Weighted clusters for the spin-1/2 XXZ model in a field on a modulated diamond lattice, J = (1, 0.3), Δ = 3, h = 2.5

Spins 1/2 sit on an infinite diamond lattice with a periodic pattern of couplings. Its 3D cell has two sites (A1, A2), and A2(1,0,1) is A2 shifted by (1,0,1) cells. Each cell's four bonds form two symmetry classes:
class 1, J₁ = 1: A1–A2, A1–A2(1,0,1) (making chains)
class 2, J₂ = 0.3: A1–A2(0,0,1), A1–A2(0,1,1) (making chains)
H = Σ J (SˣᵢSˣⱼ + SʸᵢSʸⱼ + Δ SᶻᵢSᶻⱼ) − h Σ Sᶻᵢ counts each bond once, with Δ = 3, h = 2.5 and ħ = 1. Bound the ground-state energy per site, e.

Bounds are rounded outwards (lower ones down, upper ones up). Unless stated otherwise, gaps and percentages come from the printed numbers.

Let t₁, t₂ be the means of ⟨SˣSˣ + SʸSʸ⟩ over each class, z₁, z₂ those of ⟨SᶻSᶻ⟩ over each class and m that of ⟨Sᶻ⟩ over the sites. Then e = t₁ + 0.3 t₂ + 3z₁ + 0.9 z₂ − 2.5 m. Let each bond take the field (25/26)|J| from each end. One bond splits by its total Sᶻ, with levels −1.25, −0.25, −11/52, 89/52 in class 1; −0.375, −0.075, −33/520, 267/520 in class 2. Term by term, e ≥ −1.25 − 0.375 = −1.6250.

Any state bounds e from above. These repeat a unit along the given cell vectors, perhaps with commuting or disjoint gates on top, so that interval arithmetic can evaluate them on the infinite lattice.
optimized unit | repeated by | e ≤
two unentangled spins | (1,0,0) (0,1,0) (0,0,1) | −0.975 + 10⁻⁶
two spins with 4 commuting gates exp(−iθSᶻSᶻ), one a bond, in local axes | (1,0,0) (0,1,0) (0,0,1) | −1.0283
one 16-site cluster | (2,−1,0) (1,0,2) (0,2,0) | −1.0231
one 16-site cluster joined by one 4-site gate | (2,−1,0) (1,0,2) (0,2,0) | −1.0263

For Anderson's cluster bound, spread one cell's total couplings, 2 for t₁, 0.6 for t₂, 6 for z₁, 1.8 for z₂ and −5 for m, over the matching terms in a cluster, to make an operator W. Averaged over its symmetry copies, ⟨W⟩ = 2e in the ground state, so e ≥ λ/2 for its lowest eigenvalue λ. The weights can be tuned, and other terms added with weights that cancel over equivalent places, since neither changes that average. These are six of 44 clusters tried with tuned weights, each the best trade-off of bound and simplicity in its size range, except V, picked as a weaker contrast:
I, A1 with its four neighbours: A1, A2, A2(1,0,1), A2(0,0,1), A2(0,1,1)
II, A1 with its four neighbours and two further sites: A1, A2, A2(1,0,1), A2(0,0,1), A2(0,1,1), A1(1,0,1), A1(−1,0,−1)
III, a class-1 bond with its six neighbours and one further site: A1, A2, A1(−1,0,−1), A1(0,0,−1), A1(0,−1,−1), A2(1,0,1), A2(0,0,1), A2(0,1,1), A1(1,0,1)
IV, a class-2 bond with its six neighbours and four further sites: A1, A2(0,0,1), A1(0,−1,0), A2(0,1,1), A2, A1(−1,0,0), A1(0,0,1), A2(1,0,1), A2(−1,0,0), A1(1,0,1), A1(−1,0,−1), A2(1,0,2)
V, a class-1 bond with its six neighbours and four further sites: A1, A2, A1(−1,0,−1), A2(1,0,1), A1(0,0,−1), A2(0,0,1), A1(0,−1,−1), A2(0,1,1), A1(0,1,0), A1(0,−1,0), A2(0,1,0), A2(0,−1,0)
VI, a class-2 bond with its six neighbours and six further sites: A1, A2(0,0,1), A1(0,−1,0), A2(0,1,1), A1(0,1,0), A2(0,−1,1), A2, A1(−1,0,0), A1(0,0,1), A2(1,0,1), A2(−1,0,0), A1(1,0,1), A1(−1,0,−1), A2(1,0,2)

The table has certified lower bounds on e, with the number of free weights in brackets. The gap is from a row's best bound to the best trial state's energy, relative to that energy's magnitude, 1.0283.
cluster | sites | bonds by class | equal weights | tuned weights | added pair terms | added three-site terms | gap | seconds
I | 5 | 2+2 | −1.8272 | −1.1085 (2) | none free | none free | 7.8% | 0.2
II | 7 | 4+2 | −1.2831 | −1.0690 (5) | −1.0654 (7) | −1.0499 (15) | 2.1% | 0.8
III | 9 | 4+4 | −1.5591 | −1.0623 (14) | −1.0603 (32) | −1.0451 (138) | 1.6% | 7
IV | 12 | 8+5 | −1.1936 | −1.0487 (9) | −1.0459 (17) | −1.0317 (72)* | 0.33% | 47
V | 12 | 5+8 | −1.4875 | −1.0694 (9) | −1.0585 (17) | −1.0350 (72)* | 0.65% | 48
VI | 14 | 8+7 | −1.2421 | −1.0485 (12) | −1.0457 (28) | not run | 1.7% | 25
A * marks a search that stopped early. On IV, tuned weights close 88% of the gap from −1.1936, added pair terms 1.7% and added three-site terms 8.6%.

Number the sites of IV from 1 to 12. Each row's terms share its weight evenly.
for | terms | equal weight | mean in a ground state of that W | tuned weight
t₁ | 1–5, 1–8, 2–6, 2–7 | 1 | −0.140 | 1.47
t₁ | 5–11, 6–9, 7–12, 8–10 | 1 | −0.225 | 0.53
t₂ | 1–2 | 0.12 | −0.062 | 0.24
t₂ | 1–4, 2–3 | 0.24 | −0.042 | 0.25
t₂ | 9–11, 10–12 | 0.24 | −0.091 | 0.11
z₁ | 1–5, 1–8, 2–6, 2–7 | 3 | −0.213 | 3.95
z₁ | 5–11, 6–9, 7–12, 8–10 | 3 | −0.235 | 2.05
z₂ | 1–2 | 0.36 | −0.203 | 1.24
z₂ | 1–4, 2–3 | 0.72 | −0.010 | 0.14
z₂ | 9–11, 10–12 | 0.72 | −0.200 | 0.42
m | 1, 2 | −5/6 | −0.016 | −1.5
m | 3, 4 | −5/6 | 0.496 | −0.03
m | 5, 6, 7, 8 | −5/3 | 0.011 | −2.18
m | 9, 10, 11, 12 | −5/3 | −0.001 | −1.29
Equal weights let m be −0.016 on site 1 but 0.496 on the equivalent site 3. Tuning gives these two terms the weights −0.75 and −0.015, and both means become 0.014 in a mixture of the tuned W's lowest states. For total Sᶻ = −1, 0, 1, 2, 3, W's lowest levels are −2.0473, −2.0972, −2.0982, −2.0971, −2.0750, and no other sector goes below the least of them. With these rounded weights, interval Cholesky factorization proves W ≥ −2.0983, so e ≥ −1.0492. The table's −1.0487 comes from a separate certificate, with the weights tuned to seven decimals.

That optimum still tells apart operators that the lattice makes equivalent. Added terms equalize the sets (a), (b) and (c) in turn, each the best of up to four tried, using three of the eight further free weights.
set | added terms | mean just before its turn | weight
(a) | Sᶻ₁Sᶻ₉, Sᶻ₁Sᶻ₁₂, Sᶻ₂Sᶻ₁₀, Sᶻ₂Sᶻ₁₁ | −0.197 | 0.433
(a) | Sᶻ₃Sᶻ₉, Sᶻ₃Sᶻ₁₂, Sᶻ₄Sᶻ₁₀, Sᶻ₄Sᶻ₁₁ | −0.206 | −0.433
(b) | Sᶻ₁Sᶻ₁₀, Sᶻ₂Sᶻ₁₂, Sᶻ₂Sᶻ₉, Sᶻ₁Sᶻ₁₁ | 0.203 | −0.641
(b) | Sᶻ₅Sᶻ₈, Sᶻ₆Sᶻ₇ | 0.208 | 0.641
(c) | SˣSˣ + SʸSʸ on 1–10, 1–11, 2–9, 2–12 | 0.022 | −0.356
(c) | SˣSˣ + SʸSʸ on 5–8, 6–7 | 0.026 | 0.356
The 14 earlier weights are now 1.519, 0.481, 0.291, 0.221, 0.088, 4.463, 1.537, 0.906, 0.48, 0.414, −1.581, 0.001, −2.134, −1.286. With this rounding, W ≥ −2.0934, so e ≥ −1.0467, a gain of 0.0025. With unrounded weights, the three steps bring 53%, 30% and 17% of the gain. The table's −1.0459 comes from a separate certificate, with all 17 free weights tuned to seven decimals.

The best lower bound is the table's entry for IV with added three-site terms, whose certificate isn't printed. So −1.0317 ≤ e ≤ −1.0283, which is 0.0533 to 0.0567 below the unentangled state's −0.975. Diagonalizing 16 sites with periods (2,−1,1) (1,1,0) (0,2,2) gives an uncertified −1.0302.
uncertified mean | optimum of cluster IV | best trial state | difference × coefficient in e
t₁ | −0.1086 | −0.0969 | 0.0117
t₂ | −0.0254 | −0.0198 | 0.0017
z₁ | −0.2367 | −0.2394 | −0.0081
z₂ | −0.2250 | −0.2304 | −0.0049
m | 0.0010 | 0.0000 | 0.0025
The last column adds up to 0.0029, which differs from cluster IV's gap of 0.0034 as its optimum's means are only approximate.

Retuning cluster IV, without added terms, at other values of h gives these bounds, beside some of its uncertified means:
h | e ≥ | m
1 | −1.0368 | 0.01
1.5 | −1.0397 | 0.01
2 | −1.0434 | 0.01
3 | −1.0657 | 0.09
3.5 | −1.1316 | 0.17
4.5 | −1.3655 | 0.31
Used as a trial state at another h, the original ground state has energy e + (−m)(h − 2.5), which can't be below that row's bound. Since e ≤ −1.0283, h = 3 gives m ≤ (−1.0657 + 1.0283)/(−0.5) ≤ 0.075 and h = 1 gives m ≥ (−1.0368 + 1.0283)/1.5 ≥ −0.006.